Temple and Lehmann bounds for the Hellmann pseudopotential in the s wave

In the continuum in three dimensions, H = −½∇² + V(r) in atomic units, with V(r) = −1/r + 0.5e^(−0.1r)/r. Bound the lowest level E with ℓ = 0, using N-term polynomials in r times r e^(−0.5r) or in r² times r e^(−0.07r²) as reduced radial functions. Errors are relative to the binding energy.

Bounds are rounded outwards (lower ones down, upper ones up), and Temple's parameter ρ is rounded down. Errors and the gap come from the printed numbers; errors marked "under" are worst cases, rounded up.

Temple's bound, E ≥ ⟨H⟩ − σ²/(ρ − ⟨H⟩) with σ² = ⟨H²⟩ − ⟨H⟩², follows from (H − E)(H − ρ) ≥ 0. It needs a ρ above ⟨H⟩ and no higher than the rest of this sector's spectrum. Interval arithmetic shows V ≥ −0.02525 − 0.575/r. That Coulomb potential, a constant plus ½[−b/r] with b = 1.15, adds ½[−b²/(2n + 2)²] to that constant for n nodes. It therefore has its second level at −0.02525 + ½[−(1.15/4)²] ≈ −0.0666, so take ρ = −0.067. For reference, node counting gives −0.168469546 < E < −0.168469545. The tables give the N-term Ritz upper bound, that state's variance and Temple bound, and Lehmann's lower bound. Brackets give errors from the middle of the node count's interval.

For u = r e^(−0.5r), Hu/u = −0.5/r − 0.125 + 0.5e^(−0.1r)/r. ⟨1/r⟩ = 1/2 = 0.5 and ⟨e^(−0.1r)/r⟩ = 50/121 ≈ 0.41322314, so ⟨H⟩ ≈ −0.16838843. The square is 0.25/r² + 0.125/r + 0.015625 − 0.5e^(−0.1r)/r² − 0.125e^(−0.1r)/r + 0.25e^(−0.2r)/r², so ⟨H²⟩ ≈ 0.125000000 + 0.062500000 + 0.015625000 − 0.227272727 − 0.051652893 + 0.104166667 ≈ 0.028366047 and σ² ≈ 0.000011384. Temple subtracts 0.000011384/0.10139 ≈ 0.0001123.
With u normalized and ru added, the matrices of 1, H and H² are S ≈ [[1, 3], [3, 12]], H ≈ [[−0.168388, −0.499343], [−0.499343, −1.47548]] and G ≈ [[0.028366, 0.0841877], [0.0841877, 0.412823]]. From the unrounded entries, Ritz's equation is λ² + 0.16669513λ − 0.00029643407 ≈ 0. Lehmann's bound, the best Temple bound in the span, is the root below ρ of det(G − ρH − λ(H − ρS)), here λ² − 0.62276198λ − 0.13331818 ≈ 0.
N | Ritz | its σ² | its Temple bound | Lehmann
1 | −0.168388 (0.048%) | 0.0000114 | −0.168501 (0.019%) | −0.168501 (0.019%)
2 | −0.168454 (0.0092%) | 0.0000199 | −0.16866 (0.11%) | −0.168491 (0.013%)
3 | −0.16846914 (0.00024%) | 6.20×10⁻⁷ | −0.1684753 (0.0034%) | −0.16846991 (0.00022%)
4 | −0.16846954423 (under 2×10⁻⁶%) | 6.08×10⁻¹⁰ | −0.1684695503 (2.8×10⁻⁶%) | −0.1684695457 (under 5×10⁻⁷%)
At N = 4, the Ritz state's innermost 1% of probability carries 59% of σ², and its outermost 1% carries 18%.

For u = r e^(−0.07r²), Hu/u = −1/r + 0.21 − 0.0098r² + 0.5e^(−0.1r)/r. ⟨1/r⟩ = √14/(5√π) ≈ 0.422201, ⟨r²⟩ = 75/7 ≈ 10.7143 and ⟨e^(−0.1r)/r⟩ ≈ 0.335658, so ⟨H⟩ ≈ −0.149372. The square is 1/r² − 0.42/r + 0.0441 + 0.0196r − 0.004116r² + 0.00009604r⁴ − e^(−0.1r)/r² + 0.21e^(−0.1r)/r − 0.0098r e^(−0.1r) + 0.25e^(−0.2r)/r², so ⟨H²⟩ ≈ 0.280000 − 0.177324 + 0.044100 + 0.059108 − 0.044100 + 0.018375 − 0.242319 + 0.070488 − 0.020887 + 0.053038 ≈ 0.04048 and σ² ≈ 0.01817. Temple subtracts 0.01817/0.08237 ≈ 0.2206.
Adding r²u gives S ≈ [[1, 10.7143], [10.7143, 191.327]], H ≈ [[−0.149372, −1.57507], [−1.57507, −14.4165]] and G ≈ [[0.0404801, 0.299297], [0.299297, 4.03554]]. From the unrounded entries, Ritz's equation is λ² + 0.120785λ − 0.00427845 ≈ 0. Lehmann's is λ² + 0.0508371λ − 0.0928235 ≈ 0.
N | Ritz | its σ² | its Temple bound | Lehmann
1 | −0.14937 (11%) | 0.01817 | −0.370 (120%) | −0.370 (120%)
2 | −0.1494 (11%) | 0.01865 | −0.376 (123%) | −0.332 (97%)
3 | −0.1595 (5.3%) | 0.0180 | −0.355 (111%) | −0.276 (64%)
4 | −0.1602 (4.9%) | 0.01893 | −0.364 (116%) | −0.264 (57%)
6 | −0.1633 (3.1%) | 0.0190 | −0.361 (114%) | −0.237 (41%)
8 | −0.1648 (2.2%) | 0.01877 | −0.357 (112%) | −0.222 (32%)
At N = 8 (1.6 s), the Ritz state's innermost 1% of probability carries 81% of σ², and its outermost 1% carries 1%.

With ρ = −0.067, the tables give at best −0.1684695457 ≤ E ≤ −0.16846954423, a gap of 8.7×10⁻⁷%.